A moment hierarchy for spins 1/2 on a tube of 7 stacked squares

All 28 sites have spin s = 1/2. H = Σ J Sᵢ·Sⱼ over 52 bonds:
J = 1 on 1–2, 1–4, 1–5, 2–3, 2–6, 3–4, 3–7, 4–8, 5–6, 5–8, 5–9, 6–7, 6–10, 7–8, 7–11, 8–12, 9–10, 9–12, 10–11, 11–12, 13–14, 13–16, 14–15, 15–16, 17–18, 17–20, 17–21, 18–19, 18–22, 19–20, 19–23, 20–24, 21–22, 21–24, 21–25, 22–23, 22–26, 23–24, 23–27, 24–28, 25–26, 25–28, 26–27, 27–28
J = −1 on 9–13, 10–14, 11–15, 12–16, 13–17, 14–18, 15–19, 16–20
It has 2.7×10⁸ states and 16 site symmetries. Enclose its ground-state energy E₀.

Bounds are rounded outwards (lower ones down, upper ones up). Gaps and percentages come from the printed bounds.

Luttinger–Tisza. As a matrix, J + diag(μ) ⪰ 0 for μ = 3 on {1,2,3,4,25,26,27,28} and 4 on {5…24}. Then H + ½Σ μSᵢ² is a sum of squares, and E₀ ≥ −½Σ μ s(s+1) = −½(8×3×0.75 + 20×4×0.75) ≥ −39.000. With s² instead, unentangled states have ⟨H⟩ ≥ −13.000.

Or split H into solvable pieces and their symmetry images, and add up the minima. S(A) sums the spins on the sites A:
  0.5 S₅·S(1,6,8,9) ≥ −0.5×(1/2)×(2 + 1) = −0.75 [8 images]
  0.5 S₁·S(2,4,5) ≥ −0.5×(1/2)×(3/2 + 1) = −0.625 [8 images]
  0.5 S₉·S(5,10,12) ≥ −0.5×(1/2)×(3/2 + 1) = −0.625 [8 images]
  S(13,15)·S(14,16) ≥ −1×(1 + 1) = −2
  −S₉·S₁₃ ≥ −(1/2)×(1/2) = −0.25; likewise S₁₀·S₁₄, S₁₁·S₁₅, S₁₂·S₁₆, S₁₃·S₁₇, S₁₄·S₁₈, S₁₅·S₁₉ and S₁₆·S₂₀
Pairs in several pieces get their full J: 2×0.5 = 1 on 1–2, 1–5, 5–6, 5–9, 9–10 (and pairs equivalent by symmetry). So E₀ ≥ −8×0.75 − 8×0.625 − 8×0.625 − 2 − 8×0.25 = −20. Luttinger–Tisza's optimum would make S(13,15)·S(14,16) ≈ −3.0, below its minimum.

Singlets on 1–4, 2–3, 5–9, 6–10, 7–11, 8–12, 13–16, 14–15, 17–20, 18–19, 21–25, 22–26, 23–27, 24–28 give E₀ ≤ −14×0.75 = −10.5.

Matrix-product states of spin 0 keeping 10, 30 and 100 multiplets (2 s) certify E₀ ≤ −17.949, −17.956 and −17.956. From below, minimize ⟨H⟩ over moments that obey ⟨O†O⟩ ≥ 0 for O in a growing span of operators, and two commutator conditions that any ground state meets. Quadratics are Sᵢ·Sⱼ, Sᵢ×Sⱼ and the symmetric traceless tensors SᵢᵃSⱼᵇ. Gaps are relative to the best trial energy, −17.956:
  the identity and the 28 spins, which is Luttinger–Tisza with the best μ (44 moments, <0.1 s): E₀ ≥ −39.000, gap 117%
  + quadratics on the 52 bonds (349 moments, 0.2 s): E₀ ≥ −18.544, gap 3.3%
  + quadratics on 134 pairs within distance 2 (1567 moments, 3 s): E₀ ≥ −18.315, gap 2.0%
  + ⟨[H, Sᵢ·Sⱼ×Sₖ]⟩ = 0 on connected sites (1567 moments, 3 s): no gain at this precision
  + ⟨[O†, [H, O]]⟩ ≥ 0 on bonds (1567 moments, 3 s): E₀ ≥ −18.310, gap 2.0%
So −0.6540 ≤ E₀/28 ≤ −0.6412. Entanglement gains at least −13 + 17.956 = 4.956, and the enclosure's width, 0.354, is 7.1% of that.

The quadratics gain 20.685 in reaching −18.315. That bound barely changes without Sᵢ·Sⱼ, falls to −18.638 (2% of the gain lost) without Sᵢ×Sⱼ and barely changes without the tensors.

Uncertified mean ⟨Sᵢ·Sⱼ⟩ in the last relaxation (trial state in brackets), for 72 of the 378 pairs:
  distance 1: −0.417 (−0.414) on 8 pairs like 1–2, −0.361 (−0.351) on 8 pairs like 1–5, −0.355 (−0.355) on 8 pairs like 5–6, −0.346 (−0.332) on 8 pairs like 5–9, −0.399 (−0.396) on 8 pairs like 9–10, 0.193 (0.180) on 8 pairs like 9–13, −0.435 (−0.433) on 4 pairs like 13–14
  distance 2: 0.228 (0.230) on 4 pairs like 1–3
  distance 3: −0.190 (−0.200) on 8 pairs like 1–7
  distance 4: 0.169 (0.151) on 8 pairs like 1–11
The pieces' gap of 11% arises as the trial state's unrounded correlations give 0.5 S₅·S(1,6,8,9) ≈ −0.70 against −0.75, 0.5 S₁·S(2,4,5) ≈ −0.59 against −0.625, 0.5 S₉·S(5,10,12) ≈ −0.56 against −0.625, S(13,15)·S(14,16) ≈ −1.73 against −2 and −S₉·S₁₃ ≈ −0.18 against −0.25.

With ⟨H⟩ at most the trial energy, quadratics and commutators certify that in any ground state ⟨Sᵢ·Sⱼ⟩, averaged over the 8 pairs like 9–13, is in [0.103, 0.229], out of [−0.75, 0.25]. Likewise S(S+1) ≤ 5.4, so the total spin is at most 1. As no loop is frustrated, Lieb–Mattis does better, and gives exactly 0.